Counting the levels of PN²¹⁺ under −8 at R = 3

An electron in ℝ³ has H = −½Δ − 15/r_A − 7/r_B in atomic units, with A and B fixed 3 apart. How many states, not counting spin, lie below E = −8?

Intervals for energies are rounded outwards (lower ends down, upper ends up). The percentage comes from the printed numbers.

The united atom, of charge 22, has n < 11/2 there, or 1 + 4 + 9 + 16 + 25 = 55 states. The classical phase space holds 36.4. None of this is a proof.

With ξ = (r_A+r_B)/3, η = (r_B−r_A)/3 and axial angular momentum ±m, 2r_Ar_B(H + 8) splits into
X = −∂(ξ²−1)∂ + m²/(ξ²−1) + 36(ξ²−1) − 66ξ and Y = −∂(1−η²)∂ + m²/(1−η²) + 36(1−η²) − 24η.
Its positive prefactor keeps the number of negative directions, so each pair of eigenvalues with αᵢ + βⱼ < 0 is one level under −8, whose united-atom name has l = j+m and n = i+l+1. On Laguerre and Legendre series X and Y are diagonal plus squares. Dropping all squares gives αᵢ ≥ 12(2i+m+1) − m²/4 − 90.75 and βⱼ ≥ l(l+1) − 24. Keeping the squares among the first N and L coefficients raises these floors, and setting the other coefficients to zero gives ceilings. That brackets the number of levels at each m:
N | L | m=0 | m=1 | m=2 | m=3 | m≥4 | states | time
0 | 0 | 0–35 | 0–25 | 0–17 | 0–11 | 0–8 | 0–157 | 1 ms
2 | 3 | 6–29 | 4–21 | 3–12 | 1–5 | 0–1 | 22–107 | 7 ms
3 | 5 | 10–23 | 7–14 | 3–5 | 1–2 | 0 | 32–65 | 8 ms
4 | 7 | 13–18 | 7–9 | 3–4 | 1 | 0 | 35–46 | 10 ms
5 | 9 | 13–15 | 8 | 3 | 1 | 0 | 37–39 | 10 ms
6 | 12 | 13 | 8 | 3 | 1 | 0 | 37 | 10 ms

Here are the eigenvalues, each certified to a unit in its last place, and the last β with which each α has a negative sum. All of them grow with m, so the first empty m ends the list.
m = 0: α = −59.7, −42.6, −20.4, 5.5, 34.5, …; β = −11.0, 13.0, 32.0, 32.7, 43.3, 50.9, 62.3, …. −59.7 pairs up to 50.9 (1sσ to 6hσ); −42.6 pairs up to 32.7 (2sσ to 5fσ); −20.4 pairs up to 13.0 (3sσ, 4pσ); 5.5 pairs up to −11.0 (4sσ).
m = 1: α = −52.6, −32.6, −8.4, 19.2, …; β = 2.0, 24.0, 38.8, 41.9, 51.6, 62.5, …. −52.6 pairs up to 51.6 (2pπ to 6hπ); −32.6 pairs up to 24.0 (3pπ, 4dπ); −8.4 pairs up to 2.0 (4pπ).
m = 2: α = −45.1, −22.6, 3.5, …; β = 15.2, 34.9, 46.0, …. −45.1 pairs up to 34.9 (3dδ, 4fδ); −22.6 pairs up to 15.2 (4dδ).
m = 3: α = −37.1, −12.5, …; β = 28.5, 45.7, …. −37.1 pairs up to 28.5 (4fφ).
m = 4: α = −28.9, …; β = 42.0, …. No sum is negative.
That makes exactly 13 + 2×(8 + 3 + 1) = 37 states.

Compared with the united atom, 6hπ and 6hσ have sunk below −8 while 5sσ, 5pσ, 5pπ, 5dσ, 5dπ, 5dδ, 5fπ, 5fδ, 5fφ, 5gδ, 5gφ and 5gγ have risen above −8. The last level in is 6hπ, in [−8.19, −8.18], and the first out is 6gσ, in [−7.89, −7.88]. Phase space was 1.6% too low.

At R = 1.5, X's last terms become 9(ξ²−1) − 33ξ, and Y's 9(1−η²) − 12η.
m = 0: α = −35.15, −27.66, −16.75, −2.54, 14.29, …; β = −5.08, 7.08, 13.53, 17.81, 25.39, 35.11, 46.94, …. −35.15 pairs up to 35.11 (1sσ to 6hσ); −27.66 pairs up to 25.39 (2sσ to 6gσ); −16.75 pairs up to 13.53 (3sσ to 5dσ); −2.54 pairs up to −5.08 (4sσ).
m = 1: α = −33.8, −23.5, −10.6, 5.1, …; β = 2.0, 12.2, 18.2, 25.5, 35.2, …. −33.8 pairs up to 25.5 (2pπ to 5gπ); −23.5 pairs up to 18.2 (3pπ to 5fπ); −10.6 pairs up to 2.0 (4pπ).
m = 2: α = −31.7, −19.3, −4.6, …; β = 9.4, 18.3, 25.9, 35.5, …. −31.7 pairs up to 25.9 (3dδ to 5gδ); −19.3 pairs up to 18.3 (4dδ, 5fδ).
m = 3: α = −29.2, −15.0, …; β = 17.4, 26.4, 36.0, …. −29.2 pairs up to 26.4 (4fφ, 5gφ).
m = 4: α = −26.28, …; β = 26.54, …. No sum is negative.
That makes exactly 15 + 2×(8 + 5 + 2) = 45 states. From R = 3, the list gains 5gφ, 5gδ, 5fδ, 5fπ, 5dσ and 6gσ but loses 6hπ.

At R = 6, X's last terms become 144(ξ²−1) − 132ξ, and Y's 144(1−η²) − 48η.
m = 0: α = −112.99, −72.09, −26.56, 22.96, 76.07, …; β = −23.02, 25.02, 68.77, 68.77, 107.33, 107.38, 137.49, …. −112.99 pairs up to 107.38 (1sσ to 6hσ); −72.09 pairs up to 68.77 (2sσ to 5fσ); −26.56 pairs up to 25.02 (3sσ, 4pσ); 22.96 pairs up to −23.02 (4sσ).
m = 1: α = −93.7, −50.4, −2.8, 48.6, …; β = 2.0, 48.0, 89.3, 89.4, 124.6, …. −93.7 pairs up to 89.4 (2pπ to 5gπ); −50.4 pairs up to 48.0 (3pπ, 4dπ); −2.8 pairs up to 2.0 (4pπ).
m = 2: α = −74.2, −28.6, 21.0, …; β = 27.1, 70.9, 109.7, …. −74.2 pairs up to 70.9 (3dδ, 4fδ); −28.6 pairs up to 27.1 (4dδ).
m = 3: α = −54.6, −6.8, …; β = 52.2, 93.8, …. −54.6 pairs up to 52.2 (4fφ).
m = 4: α = −34.7, …; β = 77.4, …. No sum is negative.
That makes exactly 13 + 2×(7 + 3 + 1) = 35 states. From R = 3, the list loses 6hπ.